Choosing moments to bound the energy of a 12-site piece of the triangular lattice in the attractive Hubbard model

The sites, with one orbital each, lie on a triangular grid:

   1       2
 3   4   5
   6   7       8
     9  10  11  12

The 18 nearest-neighbour bonds are 3–4–5, 6–7, 9–10–11–12, 1–3, 1–4, 2–5, 3–6, 4–6, 4–7, 5–7, 6–9, 7–9, 7–10, 8–11 and 8–12. The Hamiltonian is H = −t Σ hᵢⱼ + U Σ nᵢ↑nᵢ↓, where hᵢⱼ = Σσ (c†ᵢσ cⱼσ + h.c.) hops along a bond. Here t = 1 and U = −6, so energies are in units of t.

E₀ is the lowest energy of this finite lattice model with 12 electrons. Which of 10 families of constraints raise a lower bound on it most cheaply?

Bounds are rounded outwards (lower ones down, upper ones up). Unless stated otherwise, gaps and percentages come from the printed numbers.

The one-electron levels are −3.64008, −2.24266, −1.62887, −1.16088, −0.14369, 0.22882, 0.71905, 1, 1.38163, 1.53803, 1.80255 and 2.14609, so 12 free electrons close a shell below a gap of 0.49023, at a total of −17.17. With the interaction, the best determinant found gives E₀ ≤ −40.931, and a Lanczos vector of spin 0 over 853,776 determinants gives E₀ ≤ −42.643. Their difference, 1.712, serves as the correlation energy.

A ground state makes the matrix ⟨A†B⟩ positive semidefinite for A, B in any list of operators, and has ⟨A†(Σnᵢ − 12)⟩ = 0, so the least ⟨H⟩ under these conditions is a lower bound. The first list has 1, cᵢσ, nᵢ, nᵢ↑nᵢ↓, cᵢ↑cᵢ↓, the spins Sᵢ and their adjoints. Averaging over spin rotations and the symmetry (8↔12) leaves 413 unknown moments, and the bound is −53.175, which up to rounding is the free value plus U for six pairs. No state has the optimal moments found. They make site 11 empty, single and double with probabilities p₀ = 0.589, p₁ = 0.000 and p₂ = 0.411, for which Cauchy–Schwarz limits √(⟨h₈,₁₁⟩² + ⟨h₁₀,₁₁⟩² + ⟨h₁₁,₁₂⟩²) to √(8p₁)(√p₀ + √p₂) = 0.00, yet they have √(1.044² + 1.113² + 1.044²) = 1.85.

At site 3 the equations of motion are
  [c₃↑, H] = −c₁↑ − c₄↑ − c₆↑ − 6n₃↓c₃↑,
  [n₃↓c₃↑, H] = −6n₃↓c₃↑ − (n₃↓c₁↑ − S⁻₃c₁↓ + c†₁↓c₃↑c₃↓) − (n₃↓c₄↑ − S⁻₃c₄↓ + c†₄↓c₃↑c₃↓) − (n₃↓c₆↑ − S⁻₃c₆↓ + c†₆↓c₃↑c₃↓).
They suggest some of these 10 candidates, each taken together with adjoints, spin-rotated images and i ↔ j:
- Hubbard operators: nᵢ↓cᵢ↑ on the 12 sites
- bond hops: c†ᵢσ cⱼσ′ on the 18 bonds
- spin-dressed electrons: Sᶻᵢcⱼ↑ + S⁻ᵢcⱼ↓ on the 18 bonds
- charge-dressed electrons: nᵢcⱼ↑ on the 18 bonds
- pair-dressed holes: c†ⱼ↓cᵢ↑cᵢ↓ on the 18 bonds
- spin-3/2 operators: S⁺ᵢcⱼ↓ on the 18 bonds
- distant pair dressings: c†ₖ↓cᵢ↑cᵢ↓ on the 18 pairs i, k two bonds apart
- distant pairs: cᵢσ cₖσ′ on the 18 pairs i, k two bonds apart
- two-site density matrices: ρ ⪰ 0 on the 18 bonds
- stationarity conditions: ⟨[H, A†B]⟩ = 0, true of any eigenstate, for A and B of the form cᵢ↑ or nᵢ↓cᵢ↑

Each round tries every candidate left. The table gives the share of the remaining gap that it closes, and in brackets the moments that it adds. Of those that close at least 2% and a third of the round's largest share, the best per added moment is kept. A row ends when its family is kept, and too large means over 3500 moments. Nothing tried in round 5 reaches 2%, so we stop there. Figures for sets whose bounds aren't printed use unrounded values.

candidate | round 1 | round 2 | round 3 | round 4 | round 5
Hubbard operators | 84% (167) | 73% (117)
bond hops | 81% (924) | 70% (891) | 18% (891) | 8% (785) | too large
spin-dressed electrons | 60% (826) | 28% (776) | 22% (1037) | 22% (1719) | too large
charge-dressed electrons | 0% (803) | 15% (753) | 45% (1014)
pair-dressed holes | 0% (768) | 23% (735) | 22% (1035) | 49% (1719)
spin-3/2 operators | 0% (637) | 10% (603) | 2% (603) | 0.4% (561) | too large
distant pair dressings | 0% (805) | 7% (805) | 7% (1079) | too large | too large
distant pairs | 0% (462) | 0.3% (462) | 0% (428) | 0% (428) | too large
two-site density matrices | 46% (50)
stationarity conditions | 0% (221) | 4% (205) | 1% (163) | 1% (163) | 1% (163)

round | added | moments | largest block | seconds for the kept set | E₀ ≥ | gap/correlation energy
1 | two-site density matrices | 463 | 22 | 0.3 | −48.355 | 334%
2 | Hubbard operators | 580 | 22 | 0.3 | −44.185 | 90%
3 | charge-dressed electrons | 1594 | 55 | 1.9 | −43.497 | 50%
4 | pair-dressed holes | 3313 | 88 | 11 | −43.076 | 25%

The pair-dressed holes work together with the two-site density matrices: they raise the bound by under 0.001 in round 1, but by 1.323 in round 2. Once the Hubbard operators are in, the gain from bond hops falls from 4.011 to 0.277. Leaving one family out of the final set multiplies its gap by 1.00 (two-site density matrices), 8.6 (Hubbard operators), 2.8 (charge-dressed electrons) and 1.97 (pair-dressed holes).

Here are some uncertified moments of the optima found, beside the symmetry-averaged trial state's.

moment | round 1 | round 2 | round 4 | trial state
⟨n₁⟩ | 1.089 | 1.176 | 1.193 | 1.233
⟨n₂⟩ | 1.138 | 1.279 | 1.593 | 1.812
⟨n₃⟩ | 0.986 | 0.954 | 0.848 | 0.789
⟨n₄⟩ | 0.873 | 0.850 | 0.755 | 0.694
⟨n₅⟩ | 0.997 | 1.080 | 1.097 | 1.184
⟨n₁↑n₁↓⟩ | 0.498 | 0.542 | 0.540 | 0.558
⟨n₂↑n₂↓⟩ | 0.517 | 0.608 | 0.769 | 0.887
⟨n₃↑n₃↓⟩ | 0.443 | 0.411 | 0.350 | 0.320
⟨n₄↑n₄↓⟩ | 0.370 | 0.336 | 0.277 | 0.247
⟨n₅↑n₅↓⟩ | 0.446 | 0.463 | 0.470 | 0.516
⟨h₁₃⟩ | 0.961 | 0.802 | 0.805 | 0.846
⟨h₁₄⟩ | 0.939 | 0.674 | 0.646 | 0.620
⟨h₂₅⟩ | 1.175 | 0.854 | 0.648 | 0.465
⟨h₃₄⟩ | 0.587 | 0.624 | 0.591 | 0.568
⟨h₃₆⟩ | 1.056 | 0.744 | 0.687 | 0.609

The mean occupations per one-electron orbital, each rounded on its own, are:

level | round 1 | round 2 | round 4 | trial state
−3.64008 | 1.984 | 1.924 | 1.832 | 1.823
−2.24266 | 1.995 | 1.783 | 1.720 | 1.682
−1.62887 | 1.991 | 1.736 | 1.680 | 1.611
−1.16088 | 1.950 | 1.734 | 1.723 | 1.740
−0.14369 | 1.928 | 1.392 | 1.461 | 1.455
0.22882 | 1.326 | 1.149 | 1.338 | 1.446
0.71905 | 0.055 | 0.782 | 0.627 | 0.567
1.00000 | 0.634 | 0.329 | 0.423 | 0.293
1.38163 | 0.060 | 0.368 | 0.352 | 0.375
1.53803 | 0.024 | 0.335 | 0.359 | 0.435
1.80255 | 0.028 | 0.255 | 0.236 | 0.264
2.14609 | 0.025 | 0.213 | 0.249 | 0.308

With the multipliers checked in interval arithmetic, the families kept give −43.076 ≤ E₀ ≤ −42.643. For other values of U, here is the bracket with the first list and Hubbard operators, and the share of it that one more family closes.

U | −8 | −2 | 1 | 2 | 4 | 8 | 16
E₀ ≤ | −53.220 | −24.280 | −14.198 | −11.626 | −7.895 | −4.449 | −2.343
E₀ ≥ | −54.963 | −24.856 | −14.501 | −12.643 | −10.030 | −6.922 | −4.108
bond hops | 8% | 10% | 15% | 22% | 20% | 21% | 20%
spin-dressed electrons | 20% | 38% | 68% | 64% | 61% | 68% | 78%
charge-dressed electrons | 50% | 45% | 32% | 23% | 19% | 18% | 16%
pair-dressed holes | 24% | 21% | 13% | 12% | 10% | 8% | 5%
spin-3/2 operators | 0% | 0% | 0% | 0% | 0% | 0% | 0%
distant pair dressings | 5% | 12% | 11% | 4% | 1% | 0.5% | 0.1%
distant pairs | 0% | 0% | 0% | 0% | 0% | 0% | 0%
two-site density matrices | 8% | 2% | 3% | 9% | 7% | 8% | 9%
stationarity conditions | 1% | 1% | 1% | <0.1% | 0% | 0% | 0%